Temple's bound for H₆⁵⁺ as a piece of the body-centred cubic lattice

Nuclei 1–6, each of charge 1, are fixed at (0,1,1), (1,0,0), (1,0,2), (2,1,1), (3,0,0) and (3,2,2), in units of 2.5/√3. An electron in ℝ³, at distances r₁, …, r₆ from them, has H = −½Δ − 1/r₁ − … − 1/r₆ in atomic units. We enclose its ground energy E from a trial function's mean ⟨H⟩ and variance σ².

Bounds are rounded outwards (lower ones down, upper ones up), and gaps come from the printed numbers. Each basis's ⟨H⟩ and Eckart's numerator are rounded up, and ρ and Eckart's denominator down.

The point group is C₁, and no two sites are equivalent. The distances, which the sums use unrounded, are
site | to 1 | to 2 | to 3 | to 4 | to 5 | to 6 | others' charge/distance, summed | ⟨H⟩ in its 1s orbital
1 | 0 | 2.5 | 2.5 | 2.89 | 4.79 | 4.79 | 1.56 | −2.04
2 | 2.5 | 0 | 2.89 | 2.5 | 2.89 | 5 | 1.69 | −2.17
3 | 2.5 | 2.89 | 0 | 2.5 | 4.08 | 4.08 | 1.64 | −2.11
4 | 2.89 | 2.5 | 2.5 | 0 | 2.5 | 2.5 | 1.95 | −2.40
5 | 4.79 | 2.89 | 4.08 | 2.5 | 0 | 4.08 | 1.45 | −1.93
6 | 4.79 | 5 | 4.08 | 2.5 | 4.08 | 0 | 1.30 | −1.79

If ρ is at most the next level, then ⟨(H−E)(H−ρ)⟩ ≥ 0, so E ≥ ⟨H⟩ − σ²/(ρ − ⟨H⟩) once ⟨H⟩ < ρ. Birman–Schwinger with N Sturmian shells on each of the 6 sites and a bounded tail certifies these floors under the first three levels:
N | lowest | second | third | time
2 | −3.62 | −3.58 | −3.56 | 60 ms
4 | −2.63 | −2.32 | −2.24 | 0.1 s
6 | −2.56 | −2.18 | −2.09 | 0.6 s
8 | −2.548 | −2.152 | −2.060 | 4.1 s
So take ρ = −2.16.

As a first trial function u, add up
3e^(−r₁²);
4e^(−r₂²);
4e^(−r₃²);
4e^(−0.12r₄²) + 10e^(−r₄²);
−e^(−0.12r₅²) + 2e^(−r₅²);
−e^(−0.12r₆²) + e^(−r₆²).
With T = −½Δ and V = T − H, normalized u has ⟨T⟩ = 0.530, ⟨V⟩ = 2.952, ‖Tu‖² = 0.981, 2⟨Tu,Vu⟩ = 4.298 and ⟨V²⟩ = 9.753. So ⟨H⟩ is in [−2.423, −2.422] and σ² = ‖Hu‖² − ⟨H⟩² ≈ 0.981 − 4.298 + 9.753 − 5.867, from unrounded integrals, is at most 0.571, which gives E ≥ −2.423 − 0.571/0.262 ≥ −4.61.

Now give each site Gaussians with exponents 0.025×2.5ʲ, j = 0–31 for s, 1–10 for p, 1–6 for d and 2–4 for f; the interval integrals take 23 s. Temple uses the Ritz vector, and Lehmann's bound is Temple's maximized over the basis, which grows in j or in angular momentum, whichever gives the smaller σ². The split is the percentage of σ² within 0.12 of a site, from 0.12 to 1.2, and beyond 1.2 (uncertified).
basis | size | ⟨H⟩ | σ² ≤ | split | Temple | Lehmann | its gap/(−E)
s, j≤3 | 24 | −2.461 | 0.398 | 35/52/13 | −3.79 | −3.69 | 48%
s, j≤6 | 42 | −2.505 | 0.274 | 71/19/10 | −3.30 | −3.18 | 27%
s, j≤10 | 66 | −2.507 | 0.104 | 44/28/28 | −2.81 | −2.75 | 9.6%
sp, j≤10 | 246 | −2.538 | 0.0453 | 89/5/6 | −2.66 | −2.66 | 4.8%
sp, j≤15 | 276 | −2.5387 | 0.00899 | 47/23/30 | −2.563 | −2.561 | 0.88%
spd, j≤15 | 456 | −2.5401 | 0.00462 | 92/4/4 | −2.553 | −2.552 | 0.47%
spd, j≤20 | 486 | −2.54010 | 0.000823 | 53/23/24 | −2.5423 | −2.5420 | 0.075%
spd, j≤25 | 516 | −2.540109 | 0.000447 | 14/41/45 | −2.54129 | −2.54099 | 0.035%
spdf, j≤25 | 642 | −2.540161 | 8.69×10⁻⁵ | 57/21/22 | −2.54039 | −2.54035 | 0.0074%
spdf, j≤31 | 678 | −2.5401616 | 4.60×10⁻⁵ | 19/40/41 | −2.540283 | −2.540241 | 0.0031%
In the last row Temple's bound is 4.60×10⁻⁵/0.380 ≈ 0.00012 under ⟨H⟩, and beats the Sturmian floor −2.548.

Raising the top exponent from 23283 to 2.3×10⁶ divides σ² by 5.6 and lifts Temple's bound by 0.011, while the unrounded ⟨H⟩ moves by 7×10⁻⁹. A missing cusp costs variance in proportion to (charge × ψ)² at the site. The best ψ has |ψ| = 0.16 at {1}, |ψ| = 0.25 at {2}, |ψ| = 0.21 at {3}, |ψ| = 0.46 at {4}, |ψ| = 0.10 at {5} and |ψ| = 0.051 at {6}, which, counting every site, predicts shares of 7%, 18%, 12%, 59%, 3% and 1%; within 0.12 of the sites, the row spd, j≤15 has 7%, 17%, 13%, 59%, 3% and 1%.

Leaving out some of the 678 functions moves the two unrounded bounds as follows:
left out | ⟨H⟩ rises by | Lehmann falls by
j>10 | 6.3×10⁻⁶ | 0.099
exponents up to 0.0625 | 1.5×10⁻⁷ | 2.1×10⁻⁶
p | 0.0011 | 0.015
d | 0.00078 | 0.0064
f | 5.2×10⁻⁵ | 0.00064
those on {1} | 0.0033 | 0.0054
those on {2} | 0.0071 | 0.017
those on {3} | 0.0053 | 0.013
those on {4} | 0.026 | 0.042
those on {5} | 0.0015 | 0.0044
those on {6} | 0.00036 | 0.0016

The second level's floor from N = 2, −3.58, is under E itself and can't serve as ρ. With ρ = −2.32 from N = 4, Temple's last gap would be 0.00021 in place of 0.00012. Lehmann's method with two levels under ρ = −2.06 gives E ≥ −2.540224. Its floor for the second level, with the second Ritz value, puts that level in [−2.13833, −2.13793], which is [0.40183, 0.40230] above E. By Eckart's inequality, at most (⟨H⟩ − E)/(ρ − E) ≤ 6.3×10⁻⁵/0.380 ≤ 0.00017 of the last Ritz vector's squared norm lies outside the true state. Altogether −2.540224 ≤ E ≤ −2.5401616.